Extinction rate of two strains with mutation

Each site of an infinite chain is empty (0) or holds a particle (of strain A or B). Strings of adjacent sites change as follows:
A → 0 at rate 1
B → 0 at rate 0.5
A → B at rate 0.75
B → A at rate 1.5
A0 → AA and 0A → AA at rate 0.25 each
B0 → BB and 0B → BB at rate 0.75 each
AB → AA and BA → AA at rate 1 each
AB → 00 and BA → 00 at rate 1.5 each
Bound the gap α above the empty state: the supremum of the rates at which the mean particle number decays exponentially from every finite start.

Bounds are rounded outwards (lower ones down, upper ones up). The percentage width comes from the printed bounds.

Let [w] count the occurrences of a pattern w, with * for any site, and let a prime denote the expected rate of change. Empty sites can be eliminated, as in [A0] = [A] − [AA] − [AB]. Then
[A]′ = −1.25[A] + 1.5[B] − 0.5[AA] − 0.75[AB] − 0.75[BA]
[B]′ = 0.75[A] − 0.5[B] − 3.25[AB] − 3.25[BA] − 1.5[BB]
[AA]′ = 0.5[A] − 4[AA] + 2.25[AB] + 2.25[BA] + 0.5[A*A] − 0.5[AAA] − 1.5[AAB] + 1.5[ABA] − 1.5[BAA]
[AB]′ = 0.75[AA] − 6.25[AB] + 1.5[BB] + [A*B] − [AAB] − 2.5[ABA] − 1.5[BAB]
[BA]′ = 0.75[AA] − 6.25[BA] + 1.5[BB] − 2.5[ABA] + [B*A] − [BAA] − 1.5[BAB]
[BB]′ = 1.5[B] − 5.5[BB] − 2.5[ABB] + 1.5[B*B] − 1.5[BAB] − 2.5[BBA] − 1.5[BBB]

Lower bounds. These equations need not close. It is enough to find a combination F, at least a multiple of the particle number, with F′ ≤ −γF in every finite configuration; then α ≥ γ.
- F = [A] + 2[B] has F′ = 0.25[A] + 0.5[B] − 0.5[AA] − 7.25[AB] − 7.25[BA] − 3[BB]. On the configurations A, B, AA, AB, BA, BB, −F′/F is −0.25, −0.25, 0, 2.17, 2.17, 0.50. In general −F′ + 0.25F = 0.5[AA] + 7.25[AB] + 7.25[BA] + 3[BB] ≥ 0, which does not show decay.
- F = 67[A] + 100[B] − 28[AA] − 41[AB] − 52[BA] − 56[BB] = 30[A] + 44[B] + 37[0A] + 41[0B] + 9[AA] + 15[B0] has F′ = −22.75[A] − 33.5[B] + 8.75[AA] − 182[AB] − 113.25[BA] + 18.5[BB] − 14[A*A] − 41[A*B] + 14[AAA] + 83[AAB] + 190.5[ABA] + 140[ABB] − 52[B*A] − 84[B*B] + 94[BAA] + 223.5[BAB] + 140[BBA] + 84[BBB]. On the configurations A, B, AA, AB, BA, BB, −F′/F is 0.34, 0.34, 0.35, 1.89, 1.47, 0.34. In general −F′ − 0.33F = 0.64[A] + 0.21[B] + 0.29[0B] + 0.49[AA] + 97.09[0AB] + 88[0BA] + 0.27[0BB] + 14[A0A] + 41[A0B] + 55.09[AAB] + 98.73[AB0] + 10.23[ABA] + 52[B0A] + 84[B0B] + 42.41[BA0] + 0.41[BAA] + 0.27[BBB] ≥ 0, so α ≥ 0.33.

Upper bounds. Ending the process once its particles span more than 2 sites only speeds the decay. The shapes A, B, AA, AB, BA, BB then have the generator G = [[−2.25,0.75,0.5,0,0,0], [1.5,−3.5,0,0,0,1.5], [2,0,−4,0.75,0.75,0], [0.5,1,2.5,−7.25,0,0.75], [0.5,1,2.5,0,−7.25,0.75], [0,1,0,1.5,1.5,−5.5]]. The vector f = (6, 6, 6, 4, 4, 4) has −Gf = (6, 6, 6, 2, 2, 4) ≤ 1.00f, so α ≤ 1.00. Widths 1, 2, 3, 5, 7 with f optimized give 1.65, 0.975, 0.724, 0.582, 0.550 (the last in 2 s).

An F with F′ ≥ −γF likewise gives α ≤ γ. Linear programs over the patterns up to each length, verified in integers, give:
length | α ≥ | α ≤ | seconds
1 | fails (≈ −0.25) | 1.68 | 0.2
2 | 0.338 | 1.10 | 0.2
3 | 0.512 | 0.717 | 0.3
4 | 0.532 | 0.605 | 0.8
5 | 0.537 | 0.567 | 9

So 0.537 ≤ α ≤ 0.550, a width of 2.4% of the upper bound. Of the lengths tried, 2 is the first to prove exponential extinction.